Extinction rate of a population with splitting and death by isolation

Each site of an infinite chain is empty (0) or holds a particle (1). Strings of adjacent sites change as follows:
1 → 0 at rate 1
010 → 101 at rate 0.75
010 → 000 at rate 1
Bound the gap α above the empty state: the supremum of the rates at which the mean particle number decays exponentially from every finite start.

Bounds are rounded outwards (lower ones down, upper ones up). Percentages come from the printed bounds.

Let [w] count the occurrences of a pattern w, with * for any site, and let a prime denote the expected rate of change. Empty sites can be eliminated, as in [10] = [1] − [11]. Then
[1]′ = −1.25[1] + 0.5[11] − 0.25[111]
[11]′ = −2[11] + 1.5[1*1] − 1.5[111] − 0.75[1*11] − 0.75[11*1] + 1.5[1111]
[1*1]′ = 0.75[1] − 1.5[11] − 5.5[1*1] + 4.25[111] + 1.5[1**1] + [1*11] + [11*1] − 3.5[1111] − 0.75[1**11] + 0.75[1*111] − 0.75[11**1] + 0.75[111*1]
[111]′ = −3[111] + 0.75[1*11] + 0.75[11*1] − 1.5[1111] − 1.5[11*11] + 1.5[11111]

Lower bounds. These equations need not close. It is enough to find a combination F, at least a multiple of the particle number, with F′ ≤ −γF in every finite configuration; then α ≥ γ.
- F = [1] has F′ = −1.25[1] + 0.5[11] − 0.25[111]. On the configurations 1, 11, 101, 111, 1001, 1011, 1101, 1111, −F′/F is 1.25, 1.00, 1.25, 1.00, 1.25, 1.08, 1.08, 1.00. In general −F′ − F = 0.25[010] ≥ 0, so α ≥ 1.
- F = 8[1] + [11] has F′ = −10[1] + 2[11] + 1.5[1*1] − 3.5[111] − 0.75[1*11] − 0.75[11*1] + 1.5[1111]. On the configurations 1, 11, 101, 111, 1001, 1011, 1101, 1111, −F′/F is 1.25, 1.06, 1.16, 1.08, 1.25, 1.09, 1.09, 1.09. In general −F′ − 1.05F = 0.075[1] + 0.025[010] + 0.475[111] + 0.75[0010] + 0.75[0100] ≥ 0, so α ≥ 1.05.
- F = 15[1] + 4[11] + [1*1] − [111] = 15[1] + 4[11] + [101] has F′ = −18[1] − 2[11] + 0.5[1*1] − 2.5[111] + 1.5[1**1] − 2.75[1*11] − 2.75[11*1] + 4[1111] − 0.75[1**11] + 0.75[1*111] − 0.75[11**1] + 1.5[11*11] + 0.75[111*1] − 1.5[11111]. On the configurations 1, 11, 101, 111, 1001, 1011, 1101, 1111, −F′/F is 1.20, 1.12, 1.15, 1.13, 1.15, 1.14, 1.14, 1.14. In general −F′ − 1.09F = 0.06[1] + 0.82[11] + 0.41[111] + 0.09[0010] + 0.41[1011] + 0.5[1101] + 0.75[00010] + 0.75[01000] ≥ 0, so α ≥ 1.09.

Upper bounds. Ending the process once its particles span more than 3 sites only speeds the decay. The shapes 1, 11, 101, 111 then have the generator G = [[−2.75,0,0.75,0], [2,−2,0,0], [4,0,−5.5,0], [0,2,1,−3]]. The vector f = (0, 2, 0, 4) has −Gf = (0, 4, 0, 8) ≤ 2.00f, so α ≤ 2.00. Widths 2, 4, 6, 9, 12 with f optimized give 2.00, 1.34, 1.179, 1.1572, 1.15594 (the last in 3 s).

An F with F′ ≥ −γF likewise gives α ≤ γ. Linear programs over the patterns up to each length, verified in integers, give:
length | α ≥ | α ≤ | seconds
1 | 1.00 | 1.250 | 0.2
2 | 1.059 | 1.250 | 0.2
3 | 1.109 | 1.171 | 0.2
4 | 1.138 | 1.1606 | 0.2
5 | 1.1490 | 1.15635 | 0.4
6 | 1.1532 | 1.15592 | 0.7
8 | 1.15550 | 1.15588 | 15

So 1.15550 ≤ α ≤ 1.15588, a width of 0.033% of the upper bound. Counts of single sites reach 87% of the upper bound.